Error bounds on the inverse-distance sum at C in HCGe

HCGe is linear, in the order H–C–Ge along z. It has C–H = 1.09 Å and C–Ge = 1.78 Å. Ĥ is the Coulomb Hamiltonian of 9 electrons (30 more are frozen) in 9 orbitals: 7σ² 8σ² 9σ² 4π³ of Hartree–Fock (ROHF) in cc-pVDZ, and the 4 virtual combinations closest to the STO-3G space. Its rounded integrals define a finite-basis problem, not the continuum one. Energies are in mEh, with totals counted from E(ROHF) = −2113.666 Eh. The spin-averaged Fock levels are 7σ −858 (58% on C), 8σ −643 (42% on C), 9σ −399 (78% on Ge), 4π −311/−158, 5π 185/189, 10σ 409 (48% on Ge) and 11σ 726 (46% on C). Percentages are uncertified weights of orbitals on atoms and, below, of vectors in excitations i → a of the ROHF determinant (only the largest are listed).

ψ is the lowest of 2200 ²B₂ states (in C₂v), and A is the inverse-distance sum at C, Σ1/r over the active electrons, with r measured from the C nucleus (in a₀⁻¹). Operators are projected on these states. Enclose ⟨A⟩ in ψ from the means E, a and standard deviations σ, Δ of Ĥ, A in trial states φ: configuration interaction truncated by excitation rank. A sharp floor under the second level may be used. Bounds are rounded outwards. Widths are taken from the printed bounds; other table entries, intermediate steps and diagnostics use unrounded values.

As an exception, ratios quoted in the text come from the printed numbers. Bounds on sin θ are rounded up, and the worst-case cos θ down.

The one-electron matrix of A has the rounded eigenvalues 0.204, 0.274 (×2), 0.367, 0.427, 0.779, 0.794, 1.023, 1.046. Filling the unrounded ones from either end with 5 up spins and 4 down spins gives A₋ = 2.66 ≤ A ≤ A₊ = 7.72. Shell by shell, ROHF gives 2×0.7717 (7σ) + 2×0.5559 (8σ) + 2×0.3595 (9σ) + 3×0.5628 (4π) ≈ 5.063. The determinant's Δ² = 2×0.269² (7σ → 10σ) + 2×0.262² (8σ → 11σ) + 2×0.260² (4π → 5π) + 0.236² (4π → 5π) + 2×0.163² (9σ → 11σ) + 2×0.153² (9σ → 10σ) + … ≈ 0.760², and its σ² = 350² is 18% 4π² → 5π², 10% 7σ 4π → 5π 10σ and 9.6% 9σ 4π → 5π 10σ. The second ²B₂ level (93% 4π → 5π), rounded down, is β = 86. A verified Cholesky factorization of Ĥ − β plus a rank-one term proves that only ψ lies below it (this step needs the whole matrix, and is not timed below).

Write ψ = φ cos θ + χ sin θ, with χ ⊥ φ. Any admixture of levels above β adds to the spread of φ's energy, so (Temple, Eckart) tan θ ≤ σ/(β − E), which for CISD is 124.6/(86 + 88.9): at worst, sin θ = 0.581 and cos θ = 0.8139. If B ⪰ 0 has mean b in φ, Cauchy–Schwarz gives ⟨B⟩ ≥ ⟨ψ|B|φ⟩²/b ≥ (b cos θ − Δ sin θ)²/b for a positive bracket (Weinhold). Here a = 5.040 and Δ = 0.6246. For B = A − 2.66 the bracket is 2.380×0.8139 − 0.6246×0.581 = 1.574, so ⟨A⟩ ≥ 2.66 + 1.574²/2.380 ≈ 3.70. For B = 7.72 − A the bracket is 2.680×0.8139 − 0.6246×0.581 = 1.818, so ⟨A⟩ ≤ 7.72 − 1.818²/2.680 ≈ 6.49.

The same steps for each trial state, with the milliseconds taken to find it, give:
φ | dimension | ms | E | σ | a | Δ | sin θ ≤ | lower | upper
ROHF | 1 | <0.1 | 0.0 | 350 | 5.063 | 0.760 | 0.972 | A₋ | A₊
CIS | 16 | 0.2 | −2.4 | 348 | 5.063 | 0.759 | 0.970 | A₋ | A₊
CISD | 133 | 0.7 | −88.9 | 125 | 5.040 | 0.625 | 0.581 | 3.70 | 6.49
CISDT | 541 | 10 | −91.3 | 106 | 5.052 | 0.620 | 0.513 | 3.91 | 6.27
CISDTQ | 1284 | 140 | −96.0 | 28.6 | 5.047 | 0.603 | 0.156 | 4.80 | 5.30
CISDTQ5 | 1917 | 510 | −96.2 | 16.1 | 5.048 | 0.602 | 0.0882 | 4.92 | 5.18
CISDTQ56 | 2160 | 680 | −96.3 | 3.24 | 5.048 | 0.601 | 0.0178 | 5.025 | 5.071

Every interval contains the ROHF value, 5.0626, so the direction of the correlation shift is not decided. The width at CISDTQ56 is 3.1 times 0.0148, the distance from ROHF's 5.0626 to the uncertified true 5.0478.

Diagonalization (uncertified) gives E₀ = −96.27 and ⟨A⟩ = 5.0478, and locates the slack. For some of the trial states, the table compares the bound on sin θ that an exact E₀ would allow with the true value, and then shows what the error χ is made of and how much it changes ⟨A⟩:
φ | E − E₀ | Eckart's √((E − E₀)/(β − E₀)) | true sin θ | χ | unsigned cosine of χ and (A − a)φ | linear term, sin 2θ ⟨χ, Aφ⟩ | ⟨A⟩ − a
CISD | 7.3 | 0.21 | 0.069 | 48% quadruples | 0.094 | 0.0081 | 0.0083
CISDT | 4.9 | 0.17 | 0.053 | 84% quadruples | 0.066 | −0.0043 | −0.0037
CISDTQ | 0.27 | 0.039 | 0.010 | 72% 5-fold excitations | 0.075 | 0.00093 | 0.00092
CISDTQ5 | 0.073 | 0.021 | 0.0047 | 93% 6-fold excitations | 0.019 | −0.00011 | −0.00010
CISDTQ56 | 0.0025 | 0.0037 | 0.00077 | 92% 7-fold excitations | 0.011 | 1.0×10⁻⁵ | 1.0×10⁻⁵

At CISDT, the bound on sin θ is 9.7 times the truth: it allows for an error only 182 above E₀, while the root-mean-square excitation is 2020. For CISDT, (A − a)φ is 86% singles and χ mainly quadruples, and taking the two as parallel overstates the linear term 15-fold.

With CISDTQ56's sin θ ≤ 0.0178, the same quantity at some other places is bounded too:
place | range | ROHF | a | Δ | lower | upper
H | [1.79, 5.87] | 3.729 | 3.725 | 0.507 | 3.706 | 3.744
Ge | [2.35, 4.85] | 3.454 | 3.475 | 0.205 | 3.467 | 3.483

This proves the order Ge < H < C.

Varying C–Ge, with new orbitals, CISDTQ56 gives:
C–Ge | β − E | σ | sin θ ≤ | range | a | Δ | lower | upper
1.50 Å | 258 | 2.11 | 0.00820 | [2.87, 7.94] | 5.289 | 0.632 | 5.278 | 5.300
1.78 Å | 182 | 3.24 | 0.0178 | [2.66, 7.72] | 5.048 | 0.601 | 5.025 | 5.071
2.10 Å | 125 | 4.29 | 0.0344 | [2.41, 7.53] | 4.860 | 0.564 | 4.818 | 4.903
2.40 Å | 94 | 4.12 | 0.0437 | [2.18, 7.51] | 4.77 | 0.532 | 4.71 | 4.82
2.80 Å | 59 | 3.09 | 0.0526 | [1.93, 7.54] | 4.68 | 0.489 | 4.61 | 4.74

So ⟨A⟩ falls at each step up to 2.10 Å.